Two-mode Dicke model of 4 qubits with a direct dipole coupling

N = 4 qubits with Pauli matrices X, Y, Z couple to two untruncated modes through q = a + a†, q′ = b + b† and y = ΣXᵢ/√N. In units of a's quantum,
H = a†a + 4b†b + 0.5ΣZᵢ + 0.2qy + 0.5q′y − 0.1y².
Enclose the ground energy E over all spin sectors, and ⟨q²⟩.

Bounds and percentage ranges are rounded outwards (lower ends down, upper ends up), and product states' energies are rounded up. Gaps and percentage errors come from the printed numbers.

With |A|² = A†A, a†a = |a − a†|²/4 + q²/4 − 1/2, so the commuting coordinates x = (q, q′, y) have the potential xᵀKx/4, with K = [1, 0, 0.4; 0, 4, 1; 0.4, 1, −0.4]. The qubits' splitting is Δ = 1. If their total spin were an oscillator (Holstein–Primakoff), the squared frequencies would be the eigenvalues of diag(1, 4, 1)(K + diag(0, 0, 1)), so z³ − 17.6z² + 22.04z − 3.04 = 0 and z ≈ 0.158, 1.19, 16.3. The unrounded roots estimate E as (Σ√z − 6)/2 − 2 ≈ −2.2409. A product state with ⟨X⟩ = 0, and each mode in its best Gaussian state, gives E ≤ −2.1000. Ritz's method on 16605 permutation-symmetric states about it gives E ≤ −2.2049, a gain of C ≈ 0.105.

From below, subtract |A|²/4 for one operator A on each mode and each qubit, as if the ground state were a Gaussian in x.
For a: A = (a − a†) + 0.972q − 0.009q′ + 0.24y. Its commutator leaves (0.972 − 1)/2 = −0.014.
For b: A = 2(b − b†) − 0.018q + 1.989q′ + 0.426y. Its commutator leaves (3.978 − 4)/2 = −0.011.
For a qubit: A = −icY + 1.105(X − y/√4) + (0.227q + 0.201q′ + 0.761y)/√4. Its own X has the weight 1.105 + (0.761 − 1.105)/4 = 1.019, so c = 1/1.019 ≈ 0.98135 makes the commutator supply 0.5Z. In the sum over the group, Σ(X − y/√N)² = N − y² and its cross terms cancel, so the group costs 4(c² + 1.105²)/4 ≤ 2.1841.
Let W's rows be the linear forms in x that end each A. What is left of K is
K + diag(0, 0, 1.105²) − WᵀW = [0.003363, −0.001077, 0.001641; −0.001077, 0.003397, 0.001885; 0.001641, 0.001885, 0.002828].
That is positive semidefinite, with the nonzero pivots 0.0034, 0.0031, 1.2e-4, so E ≥ −0.014 − 0.011 − 2.1841 = −2.2091.

With more digits, and with parts of W left out:
restriction | lower bound | gap/C | time
no x in the modes' A (adiabatic) | −4.609 | 23 | 10 ms
W diagonal | −3.038 | 7.9 | 10 ms
no q or q′ in the qubits' A | −2.242 | 0.35 | 10 ms
no y in the modes' A | −2.494 | 2.8 | 10 ms
no restriction | −2.2069 | 0.019 | 10 ms
The oscillator estimate is too low by 32% to 35% of C.

Re-optimized squares give H + 0.05q² ≥ −2.1543 and H − 0.05q² ≥ −2.2669. Subtracting E ≤ −2.2049 and dividing shows 1.012 ≤ ⟨q²⟩ ≤ 1.24 in the ground state, where a's vacuum has 1.

With one thing changed, and C taken afresh in each row:
change | product state's ⟨X⟩ | its energy | oscillator estimate | E | gap/C
mode–qubit couplings × 0.25 | 0 | −2.100000 | −2.118821 | [−2.113775, −2.113726] | 0.0036
× 0.5 | 0 | −2.10000 | −2.13818 | [−2.13059, −2.13041] | 0.0059
× 0.75 | 0 | −2.10000 | −2.17469 | [−2.16044, −2.15985] | 0.0099
× 1.5 | 0.575 | −2.140 | unstable | [−2.384, −2.366] | 0.080
× 2 | 0.857 | −2.555 | unstable | [−2.789, −2.710] | 0.51
each N × 4 | 0 | −8.1000 | −8.2409 | [−8.2286, −8.2266] | 0.016
each N × 20 | 0 | −40.10000 | −40.24091 | [−40.23800, −40.23725] | 0.0055